The scattering length of the finite-range potential 1 − 2r² + 2r⁴ in the s wave, bounded by its Born series

In the continuum in three dimensions, H = −∇² + g v(r) (ħ = 1, mass ½), with v(r) = 1 − 2r² + 2r⁴ for r < 1 and v = 0 beyond. At zero energy and ℓ = 0 the radial function R approaches 1 − a/r. How tightly do N Born terms confine a at g = 50 and g = −2.2, and what changes with ℓ = 1?

Bounds are rounded outwards (lower ones down, upper ones up), as is the limit on the eigenvalues x, but coefficients in formulas go to the nearest. Percentages, except shares of μ, come from the printed numbers.

Expand R = Σ(−g)ⁿfₙ from the free solution f₀ = 1. Later orders are bounded and solve −fₙ₊₁″ − 2fₙ₊₁′/r = v fₙ with fₙ₊₁′(1) = −fₙ₊₁(1). Then a = m₀g − m₁g² + m₂g³ − …, with mₙ = fₙ₊₁(1).

v f₀ = 1 − 2r² + 2r⁴
f₁ = 1/3 − r²/6 + r⁴/10 − r⁶/21
m₀ = 23/105 ≈ 0.2190476
v f₁ = 1/3 − 5r²/6 + 11r⁴/10 − 61r⁶/105 + 31r⁸/105 − 2r¹⁰/21
f₂ = 571/6300 − r²/18 + r⁴/24 − 11r⁶/420 + 61r⁸/7560 − 31r¹⁰/11550 + r¹²/1638
m₁ = 7642/135135 ≈ 0.05655086
v f₂ = 571/6300 − 373r²/1575 + 1403r⁴/4200 − 139r⁶/630 + 1087r⁸/7560 − 14803r¹⁰/207900 + 8539r¹²/386100 − 212r¹⁴/32175 + r¹⁶/819
f₃ = 5869/245700 − 571r²/37800 + 373r⁴/31500 − 1403r⁶/176400 + 139r⁸/45360 − 1087r¹⁰/831600 + 14803r¹²/32432400 − 8539r¹⁴/81081000 + 53r¹⁶/2187900 − r¹⁸/280098
m₂ ≈ 0.01479781
m₃ ≈ 0.003878464, m₄ ≈ 0.001016748, m₅ ≈ 0.0002665500, m₆ ≈ 0.00006987887

These are moments of a positive measure μ on the eigenvalues x of the Birman–Schwinger kernel K = √v (−∇²)⁻¹ √v, and a = ∫ g dμ/(1 + gx). Here Tr K = 1/3 ≈ 0.33333, which exceeds each x, so 0 < x < 1/3. For g > −3, Jensen's inequality for dμ shows that (23g/105)/(1 + 7642g/29601) is below a for repulsion and above it for attraction. For x dμ it gives a ≤ 23g/105 − (7642g²/135135)/(1 + 0.261673g). For (1 − 3x)dμ, whose mean is (m₁ − 3m₂)/(m₀ − 3m₁) ≈ 0.246126, it gives a ≥ 0.188804g/(1 + 0.246126g) + 0.0302436g/(1 + g/3). With m₀m₂ − m₁² ≈ 0.000043426, m₀m₃ − m₁m₂ ≈ 0.000012739 and m₁m₃ − m₂² ≈ 3.5528×10⁻⁷, the two-point Gauss rule sharpens the first formula to (23g/105 + 0.00770950g²)/(1 + 0.293362g + 0.00818128g²). Decimals are shown rounded, while these formulas, the Born sums and the bounds use unrounded ones. The tables use such rules for N moments, fixing nodes at the ends of the range as needed (Radau, Lobatto), and gaps are relative to a as found by direct integration.

At g = 50 the series diverges, its radius being below m₀/m₁ ≈ 3.873:
N | Born sum | lower | upper | gap
1 | 10.95 | 0.619 | 11.0 | 1240%
2 | −130.4 | 0.787 | 2.95 | 258%
3 | 1719 | 0.795 | 0.914 | 14%
4 | −22520 | 0.8367 | 0.903 | 7.9%
5 | 295200 | 0.8370 | 0.8407 | 0.44%
6 | −3870000 | 0.839465 | 0.8406 | 0.14%
7 | 5.072×10⁷ | 0.839470 | 0.839543 | 0.0087%
Direct integration (uncertified) gives 0.839530, so the upper bound has 96% of the slack at N = 4. The hard sphere's a ≤ 1 beats the upper bound up to N = 2.

At g = −2.2 the sector has no bound state, since 2.2 < 3:
N | Born sum | lower | upper | gap
1 | −0.4819 | −1.81 | −0.48 | 118%
2 | −0.7556 | −1.51 | −1.115 | 35%
3 | −0.9132 | −1.156 | −1.12695 | 2.6%
4 | −1.004 | −1.1300 | −1.1278307 | 0.19%
5 | −1.056 | −1.127852 | −1.12783640 | 0.0014%
Direct integration (uncertified) gives −1.12783652, so the four-term sum misses by 11% and the Gauss rule by 0.00052%.

With ℓ = 1, R approaches r − a/r², R/r = Σ(−g)ⁿfₙ, f₀ = 1 and −fₙ₊₁″ − 4fₙ₊₁′/r = v fₙ with fₙ₊₁′(1) = −3fₙ₊₁(1):
v f₀ = 1 − 2r² + 2r⁴
f₁ = 1/9 − r²/10 + r⁴/14 − r⁶/27
m₀ = 43/945 ≈ 0.04550265
v f₁ = 1/9 − 29r²/90 + 311r⁴/630 − 359r⁶/945 + 41r⁸/189 − 2r¹⁰/27
f₂ = 41/4860 − r²/90 + 29r⁴/2520 − 311r⁶/34020 + 359r⁸/83160 − 41r¹⁰/24570 + r¹²/2430
m₁ = 478/173745 ≈ 0.002751158
m₂ ≈ 0.0001734398, m₃ ≈ 0.00001104260
Now Tr K = 1/9 ≈ 0.11111 and Tr K² = 11/2430 ≈ 0.0045267, so 0 < x < 1/14.8. For g > −14.8, 0.0111245g/(1 + 0.0385016g) + 0.0343781g/(1 + 5g/74) ≤ a ≤ 43g/945 − (478g²/173745)/(1 + 0.0630425g). At g = 50 that is 0.582 ≤ a ≤ 0.619, around the integrated 0.5972, a gap of 6.2% instead of 14%. The Gauss rule (43g/945 + 0.000812957g²)/(1 + 0.0783276g + 0.000924165g²) gives a ≥ 0.5960. Numerically, the largest x is 1/15.65 instead of 1/3.814, and its share of μ 93% instead of 98%.